Checking a proposed bound for a Kitaev–Γ model on an open chain of three sites

Each site has a spin ½ with Pauli matrices X, Y, Z, and a string is a product of these. A bound on the lowest eigenvalue E₀ is claimed by adding the numbered lines. Is the proof sound, and is the claim true?
  (a) H = −X₁X₂ − Z₂Z₃ + Y₁Z₂ + Z₁Y₂ + X₂Y₃ + Y₂X₃
    (1) −X₁X₂ + Y₂X₃ ≥ −√2, as these anticommute
    (2) Y₁Z₂ + X₂Y₃ ≥ −√2, as these anticommute
    (3) Z₁Y₂ − Z₂Z₃ ≥ −√2, as these anticommute
    Claim: E₀ ≥ −3√2
  (b) H = −2Z₁Z₂ − 2X₂X₃ + X₁Y₂ + Y₁X₂ − Y₂Z₃ − Z₂Y₃
    (1) −2Z₁Z₂ + X₁Y₂ + Y₁X₂ ≥ −2, as the strings commute, and their product keeps the three terms from all being negative
    (2) −2X₂X₃ ≥ −2
    (3) −Y₂Z₃ ≥ −1
    (4) −Z₂Y₃ ≥ −1
    Claim: E₀ ≥ −6
  (c) H = −Z₁Z₂ − X₂X₃ − X₁Y₂ − Y₁X₂ + 2Y₂Z₃ + 2Z₂Y₃
    (1) −X₂X₃ + 2Y₂Z₃ + 2Z₂Y₃ ≥ −3, as one term is frustrated
    (2) −Y₁X₂ ≥ −1
    (3) −Z₁Z₂ ≥ −1
    (4) −X₁Y₂ ≥ −1
    Claim: E₀ ≥ −6
  (d) H = −3Z₁Z₂ − 3X₂X₃ − X₁Y₂ − Y₁X₂ − Y₂Z₃ − Z₂Y₃
    (1) −3Z₁Z₂ − X₁Y₂ − Y₁X₂ ≥ −3, as one term is frustrated
    (2) −3X₂X₃ ≥ −3
    (3) −Y₂Z₃ ≥ −1
    (4) −Z₂Y₃ ≥ −1
    Claim: E₀ ≥ −8

Proved bounds are rounded outwards (lower ones down, upper ones up). Percentages come from the rounded numbers as printed.

(a) Line by line:
(1) (−X₁X₂ + Y₂X₃)² = 2, so the minimum is −√2.
(2) (Y₁Z₂ + X₂Y₃)² = 2, so the minimum is −√2.
(3) (Z₁Y₂ − Z₂Z₃)² = 2, so the minimum is −√2.
The left sides add up to H. So the proof is sound, and E₀ ≥ −3√2 ≥ −4.2427.

For an upper bound, take the state (unnormalized, with Z = 1 on ↑):
  5|↑↑↑⟩ + |↑↑↓⟩ − 2i|↑↓↑⟩ − 4i|↑↓↓⟩ − 3i|↓↑↑⟩ − i|↓↑↓⟩ + 2|↓↓↑⟩ on sites 1, 2 and 3, with ⟨X₁X₂⟩ = ⟨Z₂Z₃⟩ = 2/3, ⟨Y₁Z₂⟩ = ⟨Z₁Y₂⟩ = ⟨X₂Y₃⟩ = ⟨Y₂X₃⟩ = −2/3
This gives ⟨H⟩ = −2/3 − 2/3 − 2/3 − 2/3 − 2/3 − 2/3 = −4.

Hence −4.2427 ≤ E₀ ≤ −4, a gap of 6.1% of the trial energy's depth below the spectrum's mean (at 0). Numerically (uncertified) E₀ ≈ −4.0000, so the lower bound has all of the slack.

(b) Line by line:
(1) (−Z₁Z₂)(X₁Y₂) = −Y₁X₂, so when the first two terms are negative the third is negative too. The least value is −4, not −2.
(2) (−2X₂X₃)² = 4, so the minimum is −2.
(3) (−Y₂Z₃)² = 1, so the minimum is −1.
(4) (−Z₂Y₃)² = 1, so the minimum is −1.
The left sides add up to H. With line (1) corrected, the argument proves only E₀ ≥ −4 − 2 − 1 − 1 = −8, against the claimed −6.

For an upper bound, take the state:
  5|↑↑↑⟩ + 3i|↑↑↓⟩ + 2i|↑↓↑⟩ + 2|↑↓↓⟩ − |↓↑↑⟩ − i|↓↑↓⟩ − 4i|↓↓↑⟩ on sites 1, 2 and 3, with ⟨X₁Y₂⟩ = ⟨Y₁X₂⟩ = −2/3, ⟨Z₁Z₂⟩ = ⟨X₂X₃⟩ = ⟨Y₂Z₃⟩ = ⟨Z₂Y₃⟩ = 2/3
This gives ⟨H⟩ = −2·(2/3) − 2·(2/3) − 2/3 − 2/3 − 2/3 − 2/3 = −16/3 ≤ −5.3333. That does not contradict the claim.

On any set of mutually anticommuting strings P, Σ⟨P⟩² ≤ 1, because the operator Σ⟨P⟩P has the mean Σ⟨P⟩² and squares to that same number. These inequalities can be added with weights. The weighted sets
  2 × {Z₁Z₂, X₂X₃}
  1 × {Y₁X₂, Y₂Z₃}
  1 × {X₁Y₂, Z₂Y₃}
add up to 2⟨Z₁Z₂⟩² + 2⟨X₂X₃⟩² + ⟨X₁Y₂⟩² + ⟨Y₁X₂⟩² + ⟨Y₂Z₃⟩² + ⟨Z₂Y₃⟩² ≤ 4. By Cauchy–Schwarz, with each squared coupling divided by its coefficient in that sum,
  ⟨H⟩² ≤ 4·(4/2 + 4/2 + 1 + 1 + 1 + 1) = 32,
so E₀ ≥ −4√2 ≥ −5.6569. The claim is true, though its proof was not sound.

Hence −5.6569 ≤ E₀ ≤ −5.3333, a gap of 6.1% of the trial energy's depth below the spectrum's mean (at 0). Numerically E₀ ≈ −5.3589, so the lower bound has 92% of the slack.

(c) Line by line:
(1) (−X₂X₃)(Y₂Z₃) = −Z₂Y₃, so when the first two terms are negative the third is negative too. The least value is −5, not −3.
(2) (−Y₁X₂)² = 1, so the minimum is −1.
(3) (−Z₁Z₂)² = 1, so the minimum is −1.
(4) (−X₁Y₂)² = 1, so the minimum is −1.
The left sides add up to H. With line (1) corrected, the argument proves only E₀ ≥ −5 − 1 − 1 − 1 = −8, against the claimed −6.

For an upper bound, take the state:
  5|↑↑↑⟩ − 4i|↑↑↓⟩ − 3i|↑↓↑⟩ + 3|↑↓↓⟩ − |↓↑↑⟩ + i|↓↑↓⟩ + 3i|↓↓↑⟩ on sites 1, 2 and 3, with ⟨X₁Y₂⟩ = ⟨Y₁X₂⟩ = ⟨Z₁Z₂⟩ = 3/7, ⟨X₂X₃⟩ = 6/7, ⟨Y₂Z₃⟩ = ⟨Z₂Y₃⟩ = −6/7
This gives ⟨H⟩ = −3/7 − 6/7 − 3/7 − 3/7 + 2·(−6/7) + 2·(−6/7) = −39/7 ≤ −5.5714. That does not contradict the claim.

The weighted sets
  3 × {Z₁Z₂, X₂X₃}
  4 × {Y₁X₂, Y₂Z₃}
  2 × {Z₁Z₂, Y₂Z₃}
  1 × {Y₁X₂, Z₂Y₃}
  5 × {X₁Y₂, Z₂Y₃}
add up to 5⟨Z₁Z₂⟩² + 3⟨X₂X₃⟩² + 5⟨X₁Y₂⟩² + 5⟨Y₁X₂⟩² + 6⟨Y₂Z₃⟩² + 6⟨Z₂Y₃⟩² ≤ 15. By Cauchy–Schwarz,
  ⟨H⟩² ≤ 15·(1/5 + 1/3 + 1/5 + 1/5 + 4/6 + 4/6) = 34,
so E₀ ≥ −√34 ≥ −5.8310. The claim is true, though its proof was not sound.

Hence −5.8310 ≤ E₀ ≤ −5.5714, a gap of 4.7% of the trial energy's depth below the spectrum's mean (at 0). Numerically E₀ ≈ −5.5826, so the lower bound has 96% of the slack.

(d) Line by line:
(1) (−Z₁Z₂)(−X₁Y₂) = Y₁X₂, so when the first two terms are negative the third is negative too. The least value is −5, not −3.
(2) (−3X₂X₃)² = 9, so the minimum is −3.
(3) (−Y₂Z₃)² = 1, so the minimum is −1.
(4) (−Z₂Y₃)² = 1, so the minimum is −1.
The left sides add up to H. With line (1) corrected, the argument proves only E₀ ≥ −5 − 3 − 1 − 1 = −10, against the claimed −8.

For an upper bound, take the state:
  6|↑↑↑⟩ + 3i|↑↑↓⟩ + 2i|↑↓↑⟩ + 2|↑↓↓⟩ + |↓↑↑⟩ + 2i|↓↑↓⟩ + 5i|↓↓↑⟩ + |↓↓↓⟩ on sites 1, 2 and 3, with ⟨X₁Y₂⟩ = ⟨Y₂Z₃⟩ = 25/42, ⟨Y₁X₂⟩ = ⟨Z₁Z₂⟩ = ⟨X₂X₃⟩ = ⟨Z₂Y₃⟩ = 29/42
This gives ⟨H⟩ = −3·(29/42) − 3·(29/42) − 25/42 − 29/42 − 25/42 − 29/42 = −47/7 ≤ −6.7142. That does not contradict the claim.

The weighted sets
  3 × {Z₁Z₂, X₂X₃}
  1 × {Y₁X₂, Y₂Z₃}
  1 × {X₁Y₂, Z₂Y₃}
add up to 3⟨Z₁Z₂⟩² + 3⟨X₂X₃⟩² + ⟨X₁Y₂⟩² + ⟨Y₁X₂⟩² + ⟨Y₂Z₃⟩² + ⟨Z₂Y₃⟩² ≤ 5. By Cauchy–Schwarz,
  ⟨H⟩² ≤ 5·(9/3 + 9/3 + 1 + 1 + 1 + 1) = 50,
so E₀ ≥ −5√2 ≥ −7.0711. The claim is true, though its proof was not sound.

Hence −7.0711 ≤ E₀ ≤ −6.7142, a gap of 5.3% of the trial energy's depth below the spectrum's mean (at 0). Numerically E₀ ≈ −6.7446, so the lower bound has 91% of the slack.